Cutting planes from counting electrons and coupling spins: the valence electrons of VH⁺ at 2.95 Å

VH⁺, with its nuclei 2.95 Å apart along z. We keep 5 electrons in 7 atom-centred combinations of ROHF/def2-SVP orbitals of the doublet, and freeze the other 18. They are 1 = s(V), 2 = s(H), 3 = dyz(V), 4 = d(V), 5 = d′(V), 6 = dxz(V), 7 = dxy(V).

H = Σ h_pq E_pq + ½ Σ (pq|rs)(E_pq E_rs − δ_qr E_ps), where E_pq = a_p†a_q + b_p†b_q, and a and b annihilate up and down electrons. Our bounds are for this finite model, defined by these rounded integrals, with h_pq = h_qp, (pq|rs) = (qp|rs) = (rs|pq) and all others zero. All energies are in millihartree.
h11 = −1641, h22 = −1405, h33 = −2628, h44 = −2639, h55 = −2535, h66 = −2565, h77 = −2558, h12 = −58, h14 = 65, h15 = −162, h24 = −15, h25 = 33, h45 = −7
(11|11) = 261, (11|22) = 196, (11|33) = 333, (11|44) = 333, (11|55) = 328, (11|66) = 331, (11|77) = 327, (22|22) = 601, (22|33) = 186, (22|44) = 183, (22|55) = 185, (22|66) = 187, (22|77) = 181, (33|33) = 738, (33|44) = 680, (33|55) = 670, (33|66) = 656, (33|77) = 656, (44|44) = 757, (44|55) = 645, (44|66) = 679, (44|77) = 681, (55|55) = 664, (55|66) = 623, (55|77) = 624, (66|66) = 685, (66|77) = 633, (77|77) = 685
(12|12) = 7, (13|13) = 8, (14|14) = 8, (15|15) = 16, (16|16) = 11, (17|17) = 8, (25|25) = 1, (34|34) = 33, (35|35) = 15, (36|36) = 27, (37|37) = 27, (45|45) = 31, (46|46) = 20, (47|47) = 19, (56|56) = 24, (57|57) = 27, (67|67) = 26
(11|12) = 6, (11|14) = −6, (11|15) = 16, (11|24) = 2, (11|25) = −3, (11|45) = −1, (22|12) = −3, (22|14) = −3, (22|15) = 11, (22|24) = −6, (22|25) = 3, (22|45) = −2, (33|12) = 1, (33|14) = −24, (33|15) = 57, (33|24) = 8, (33|25) = −17, (33|45) = 5, (44|14) = −23, (44|15) = 53, (44|24) = 9, (44|25) = −16, (44|45) = 3, (55|12) = 1, (55|14) = −22, (55|15) = 55, (55|24) = 7, (55|25) = −17, (55|45) = 5, (66|12) = 1, (66|14) = −22, (66|15) = 55, (66|24) = 8, (66|25) = −15, (66|45) = −11, (77|14) = −18, (77|15) = 45, (77|24) = 7, (77|25) = −15, (77|45) = 16
(12|15) = 1, (12|25) = 1, (13|34) = −4, (13|35) = 1, (13|67) = 4, (14|15) = −4, (14|24) = −1, (14|25) = 1, (14|45) = 3, (15|24) = 1, (15|25) = −2, (15|45) = −5, (16|37) = 5, (16|46) = 3, (16|56) = 6, (17|36) = 1, (17|57) = −1, (23|34) = 1, (23|35) = −1, (24|45) = −1, (26|56) = −1, (27|57) = −1, (34|67) = −14, (36|47) = 7, (36|57) = −12, (37|46) = 8, (37|56) = 11, (46|56) = 7, (47|57) = −7

How far can a lower bound on the energy E of the lowest doublet be raised by linear inequalities that can be derived by hand, with no new matrix conditions? The variational 2-RDM (two-electron reduced density matrix) lower bound, or bootstrap, is a semidefinite program. Its unknowns are the one- and two-body moments (expectation values), and it minimizes ⟨H⟩ under conditions that the true state meets. The moments that it finds, the minimizer, need not be those of any state. They can be taken real, and averaged over spin rotations and the changes of orbitals' signs that leave H unchanged. For an open shell, averaging over rotations makes the program smaller but the bound weaker. We start with the sum rules ⟨N⟩ = 5, ⟨E_pq N⟩ = 5⟨E_pq⟩ and ⟨S²⟩ = ¾, and with ⟨O†O⟩ ≥ 0 for every O that removes two electrons (the P condition), adds two (Q) or moves one (G). At each step we try several further conditions, and keep the cheapest that gains at least half as much as the best.

For orbital 1, say, n1 = E11, q1 = n1 − 1, S1 is its spin, and s1 and d1 project on single and double occupation. A configuration lists the number of electrons in each orbital. The upper bound comes from a truncated configuration-interaction (CI) trial state, here CI in the configurations 1111100 and 1101011, at −7194.637. Its main configurations, with their weights rounded down, are 1111100 85.0%, 1101011 14.9%. We build several such states with the help of full CI, which is affordable here, and pick one with a small error. Full CI also guides the search, by showing how much is left to gain. Numbers are computed in floating point unless they are called proved. Proved bounds are rounded outwards. Unproved energies and gains can be off by 1 in their last digit, as we round them so that they add up. Working uses the printed numbers, an expectation value given without working uses the unrounded moments, and a 0 may be a small number rounded.

Step 1. P, Q and G give −7268.528, which leaves a gap of 73.891. We show a few of the moments, rounded, in units of 10⁻³. We mostly pick ones that differ a lot from the trial state's, or that a test below depends on.
moment | meaning | trial state | minimizer
q1 | excess electrons in s(V) | 0 | −435
s1 | s(V) singly occupied | 1000 | 543
q1q2 | excess electrons in s(V) times excess electrons in s(H) | 0 | −131
S1·S2 | spin correlation of s(V) and s(H) | 242 | −142
S1·S3 | spin correlation of s(V) and dyz(V) | −411 | −59
S2·S6 | spin correlation of s(H) and dxz(V) | −64 | −281
E21 | an electron from s(V) to s(H) | 0 | 299
Against the trial state, the minimizer changes the terms of H that move no electrons by +5.55. Among the others, it saves most on moving an electron from s(V) to s(H) (−34.90), then an electron from d(V) to d′(V) (−12.25).

To find the numbered tests, we scan thousands of simple inequalities at the minimizer, and pick a few that it breaks, favouring short ones with a large estimated gain. For contrast, we sometimes add one that it meets.

(1) Let T = S1 + S2, the spin of s(V) and s(H), and R = S − T. They must couple to spin ½, so T·S = ½(S² + T² − R²) is 0 if T² = 0, and otherwise has these ranges: T² = ¾, −¼ to ¾; T² = 2, −½ to 1. So T² + 3 T·S ≥ 0.
⟨T²⟩ = ⟨¾ s1 + ¾ s2 + 2 S1·S2⟩ = ¾(543) + ¾(920) + 2(−142) ≈ 813
⟨T·R⟩ = ⟨S1·S3 + S1·S4 + S1·S5 + S1·S6 + S1·S7 + S2·S3 + S2·S4 + S2·S5 + S2·S6 + S2·S7⟩ = −59 + (−280) + (−70) + 24 + 1 + (−319) + (−196) + (−145) + (−281) + (−226) = −1551
With T·S = T² + T·R, ⟨T² + 3 T·S⟩ = ⟨4 T² + 3 T·R⟩ = 4(813) + 3(−1551) = −1401, which is impossible. The trial state gives 526. Mixing in 1401/1927 ≈ 73% of the trial state would repair it, so alone it can close at most that much of the gap.

(2) X = −q1 − 2 q2 takes integer values, so X² ≥ X.
⟨X⟩ = ⟨−q1 − 2 q2⟩ = −(−435) − 2(15) = 405
⟨X²⟩ = ⟨5 − s1 − 4 s2 + 4 q1q2⟩ = 5000 − 543 − 4(920) + 4(−131) = 253
⟨½X(X − 1)⟩ = ½(253) − ½(405) = −76, which is impossible. The trial state gives 0.

(3) While s(H) holds one electron, the other orbitals have spin 0 or 1, to make ½ in all. Then S2·S = ½(S² + S2² − (S − S2)²) is ¾ or −¼. So S2·S ≥ −¼ s2.
⟨S2·S⟩ = ⟨¾ s2 + S1·S2 + S2·S3 + S2·S4 + S2·S5 + S2·S6 + S2·S7⟩ = ¾(920) + (−142) + (−319) + (−196) + (−145) + (−281) + (−226) = −619
⟨¼ s2 + S2·S⟩ = ¼(920) + (−619) = −389, which is impossible. The trial state gives 0.6.

A triangle inequality says that the probabilities of an occupation pattern on three spin orbitals and of its opposite have a nonnegative sum.
A condition's cost is its number of Lagrange multipliers: one for an equation or inequality, and r(r + 1)/2 for each spin block with r rows, which makes 3724 for P, Q and G. Its gain is the rise in the bound when we add it and solve again.
condition | cost | gain
(1) alone | 1 | 7.671
(2) alone | 1 | 3.555
(3) alone | 1 | 5.832
(3) for every choice of orbitals | 7 | 7.989
(1) for every choice of orbitals | 21 | 9.097
(2) for every choice of orbitals | 42 | 3.555
all triangle inequalities | 728 | 4.838
We keep (1) alone, and the gap falls to 66.220.

Step 2.
moment | meaning | trial state | minimizer
q1 | excess electrons in s(V) | 0 | −394
q1q2 | excess electrons in s(V) times excess electrons in s(H) | 0 | −118
S1·S2 | spin correlation of s(V) and s(H) | 242 | −125
S1·S3 | spin correlation of s(V) and dyz(V) | −411 | 85
E21 | an electron from s(V) to s(H) | 0 | 287

(4) Let F be the part of H on d′(V) and dxy(V), with the mean field of electrons outside (1 in orbital 1, 1 in orbital 2, 1 in orbital 3, 1 in orbital 4), which makes h55 = −738.5, h77 = −740 and h57 = 0.
Diagonalizing it for each number of electrons and spin that can occur there, and rounding down to eighths, shows that F is at least: (0, 0) 0, (1, ½) −740, (2, 0) −832.5, (2, 1) −881.5, (3, ½) −332, (4, 0) 834.
With X = n5 + n7 − 1 and T = S5 + S7, it follows that F ≥ L = −730 − 416 X + 312 X² − 24 T². This is a subsystem constraint.
As plain numbers, the minimizer has ⟨F⟩ = −472.49, ⟨X⟩ = 0.2859, ⟨X²⟩ = 1.2352 and ⟨T²⟩ = 0.4862, so ⟨F − L⟩ = −472.49 + 730 + 416(0.2859) − 312(1.2352) + 24(0.4862) ≈ 2.73, so it holds. The trial state gives 9.28.

(5) X = −q1 − q2, or 2 less the electrons in s(V) and s(H), takes integer values, so X² ≥ X.
⟨X⟩ = ⟨−q1 − q2⟩ = −(−394) − 10 = 384
⟨X²⟩ = ⟨2 − s1 − s2 + 2 q1q2⟩ = 2000 − 594 − 925 + 2(−118) = 245
⟨½X(X − 1)⟩ = ½(245) − ½(384) = −69.5, which is impossible. The trial state gives 0.

condition | cost | gain
(5) alone | 1 | 4.680
(3) alone | 1 | 3.622
(3) for every choice of orbitals | 7 | 3.622
(5) for every choice of orbitals | 21 | 5.043
We keep (5) alone, and the gap falls to 61.540.

Step 3.
moment | meaning | trial state | minimizer
s4 | d(V) singly occupied | 1000 | 548
s5 | d′(V) singly occupied | 851 | 382
q4n7 | excess electrons in d(V) times electrons in dxy(V) | 0 | −520
S1·S3 | spin correlation of s(V) and dyz(V) | −411 | 95
E21 | an electron from s(V) to s(H) | 0 | 197

(6) An odd number of electrons in s(H), d(V), dxz(V) and dxy(V) leaves a net spin. With Y = q2 − q4 − n6 − n7 + 1 and T = S2 + S4 + S6 + S7, Y + 2Tz is odd, so its square is at least 1, and averaging over rotations gives 3Y² + 4T² ≥ 3.
⟨Y²⟩ = ⟨3 + 2 q2 − 2 q4 − n6 − n7 − s2 − s4 + 2 d6 + 2 d7 − 2 q2q4 − 2 q2n6 − 2 q2n7 + 2 q4n6 + 2 q4n7 + 2 n6n7⟩ = 3000 + 2(6) − 2(−288) − 603 − 622 − 955 − 548 + 2(103) + 2(110) − 2(−65) − 2(60) − 2(61) + 2(−485) + 2(−520) + 2(509) = 182
⟨T²⟩ = ⟨¾ s2 + ¾ s4 + ¾ s6 + ¾ s7 + 2 S2·S4 + 2 S2·S6 + 2 S2·S7 + 2 S4·S6 + 2 S4·S7 + 2 S6·S7⟩ = ¾(955) + ¾(548) + ¾(397) + ¾(403) + 2(−331) + 2(−166) + 2(−173) + 2(23) + 2(23) + 2(−55) ≈ 369
⟨3Y² + 4T² − 3⟩ = 3(182) + 4(369) − 3000 = −978, which is impossible. The trial state gives 3542. So alone it can close at most 978/4520 ≈ 22% of the gap.

(7) Let T = S2 + S5, the spin of s(H) and d′(V), and R = S − T. They must couple to spin ½, so T·S = ½(S² + T² − R²) is 0 if T² = 0, and otherwise has these ranges: T² = ¾, −¼ to ¾; T² = 2, −½ to 1. So T² + 3 T·S ≥ 0.
⟨T²⟩ = ⟨¾ s2 + ¾ s5 + 2 S2·S5⟩ = ¾(955) + ¾(382) + 2(−194) ≈ 615
⟨T·R⟩ = ⟨S1·S2 + S2·S3 + S2·S4 + S2·S6 + S2·S7 + S1·S5 + S3·S5 + S4·S5 + S5·S6 + S5·S7⟩ = −35 + (−417) + (−331) + (−166) + (−173) + (−151) + 30 + 69 + 9 + 21 = −1144
With T·S = T² + T·R, ⟨T² + 3 T·S⟩ = ⟨4 T² + 3 T·R⟩ = 4(615) + 3(−1144) = −972, which is impossible. The trial state gives 1134. So alone it can close at most 972/2106 ≈ 46% of the gap.

(8) X = 2 q4 + n6 + n7 takes integer values, so X² ≥ X.
⟨X⟩ = ⟨2 q4 + n6 + n7⟩ = 2(−288) + 603 + 622 = 649
⟨X²⟩ = ⟨4 + n6 + n7 − 4 s4 + 2 d6 + 2 d7 + 4 q4n6 + 4 q4n7 + 2 n6n7⟩ = 4000 + 603 + 622 − 4(548) + 2(103) + 2(110) + 4(−485) + 4(−520) + 2(509) = 457
⟨½X(X − 1)⟩ = ½(457) − ½(649) = −96, which is impossible. The trial state gives 149. So alone it can close at most 96/245 ≈ 39% of the gap.

condition | cost | gain
(6) alone | 1 | 0.146
(7) alone | 1 | 0.867
(8) alone | 1 | 0.855
(3) alone | 1 | 3.623
(3) for every choice of orbitals | 7 | 3.623
(7) for every choice of orbitals | 21 | 1.597
(8) for every choice of orbitals | 105 | 0.855
We keep (3) alone, and the gap falls to 57.917.

Step 4.
moment | meaning | trial state | minimizer
s1 | s(V) singly occupied | 1000 | 518
q4n7 | excess electrons in d(V) times electrons in dxy(V) | 0 | −507
S1·S2 | spin correlation of s(V) and s(H) | 242 | −85
S1·S3 | spin correlation of s(V) and dyz(V) | −411 | 2
E21 | an electron from s(V) to s(H) | 0 | 235
Against the trial state, the minimizer changes the terms of H that move no electrons by +30.25. Among the others, it saves most on moving an electron from s(V) to s(H) (−27.79), then an electron from s(V) to d′(V) (−14.21), then an electron from d(V) to d′(V) (−8.34).

(9) An odd number of electrons in s(V), s(H) and d(V) leaves a net spin. With Y = q1 + q2 − q4 and T = S1 + S2 + S4, Y + 2Tz is odd, so 3Y² + 4T² ≥ 3.
⟨Y²⟩ = ⟨3 − s1 − s2 − s4 + 2 q1q2 − 2 q1q4 − 2 q2q4⟩ = 3000 − 518 − 945 − 562 + 2(−102) − 2(342) − 2(−72) = 231
⟨T²⟩ = ⟨¾ s1 + ¾ s2 + ¾ s4 + 2 S1·S2 + 2 S1·S4 + 2 S2·S4⟩ = ¾(518) + ¾(945) + ¾(562) + 2(−85) + 2(−241) + 2(−251) ≈ 365
⟨3Y² + 4T² − 3⟩ = 3(231) + 4(365) − 3000 = −847, which is impossible. The trial state gives 1087. So alone it can close at most 847/1934 ≈ 44% of the gap.

(10) X = q2 + 2 q4 + n6 + n7 takes integer values, so X² ≥ X.
⟨X⟩ = ⟨q2 + 2 q4 + n6 + n7⟩ = 11 + 2(−307) + 615 + 632 = 644
⟨X²⟩ = ⟨5 + n6 + n7 − s2 − 4 s4 + 2 d6 + 2 d7 + 4 q2q4 + 2 q2n6 + 2 q2n7 + 4 q4n6 + 4 q4n7 + 2 n6n7⟩ = 5000 + 615 + 632 − 945 − 4(562) + 2(95) + 2(89) + 4(−72) + 2(68) + 2(70) + 4(−489) + 4(−507) + 2(526) = 478
⟨½X(X − 1)⟩ = ½(478) − ½(644) = −83, which is impossible. The trial state gives 149. So alone it can close at most 83/232 ≈ 36% of the gap.

condition | cost | gain
(9) alone | 1 | 0.110
(10) alone | 1 | 0.602
(7) alone | 1 | 0.000
(7) for every choice of orbitals | 21 | 0.000
(9) for every choice of orbitals | 105 | 0.110
The last addition has cut the gain of (7) for every choice of orbitals from 1.597 to 0.000. We keep (10) alone, and the gap falls to 57.315.

Step 5.
moment | meaning | trial state | minimizer
q5 | excess electrons in d′(V) | −149 | −331
s1 | s(V) singly occupied | 1000 | 502
q3q5 | excess electrons in dyz(V) times excess electrons in d′(V) | 149 | −228
S1·S3 | spin correlation of s(V) and dyz(V) | −411 | 11
E21 | an electron from s(V) to s(H) | 0 | 251

(11) X = −q3 − q5, or 2 less the electrons in dyz(V) and d′(V), takes integer values, so X² ≥ X.
⟨X⟩ = ⟨−q3 − q5⟩ = −(−289) − (−331) = 620
⟨X²⟩ = ⟨2 − s3 − s5 + 2 q3q5⟩ = 2000 − 628 − 426 + 2(−228) = 490
⟨½X(X − 1)⟩ = ½(490) − ½(620) = −65, which is impossible. The trial state gives 149. So alone it can close at most 65/214 ≈ 30% of the gap.

condition | cost | gain
(11) alone | 1 | 0.407
(9) alone | 1 | 0.022
(11) for every choice of orbitals | 21 | 0.552
(9) for every choice of orbitals | 105 | 0.022
all triangle inequalities | 728 | 1.685
We keep all triangle inequalities, and the gap falls to 55.630.

Erdahl's T1 condition is ⟨O†O + OO†⟩ ≥ 0 for any sum O of products of three annihilators. The three-body terms cancel. T2 is like T1, but for products of a creator followed by two annihilators. T2′ extends T2 by letting each of its two squares add its own single annihilators, on any of the same orbitals, to O.
These five additions cost 732, and close 25% of the gap. Leaving out each addition in turn would lose 4.624, 2.740, 3.860, 0.471 and 1.685. For comparison, P, Q and G would leave 58.618 with all of T1 at a cost of 6958, or 33.054 with all of T2′ at a cost of 74781. On top of all of T2′, our inequalities would still gain 4.185, so it doesn't imply them all.

For the member of the multiplet with Sz = S, which S₊ annihilates, instead of the average over rotations, P, Q and G alone would cost 10675 and leave an energy gap of 60.569.

For the conditions that we kept, the Lagrange multipliers write H as a constant plus terms with nonnegative expectation values (a sum-of-squares certificate, too long to print). Rounding them and the trial state, checking in exact arithmetic and rounding the result outwards proves −7250.268 ≤ E ≤ −7194.636.
Evaluating the certificate in the trial state shows where the remaining gap is, rounded so as to add up: 11.824 in P, 0.290 in Q, 39.358 in G, 2.571 in (1), 0.009 in (3), 1.319 in (10) and 0.259 in all triangle inequalities. The other condition has under 0.001. Full CI gives −7209.083, so 14.446 of the gap is the trial state's own error.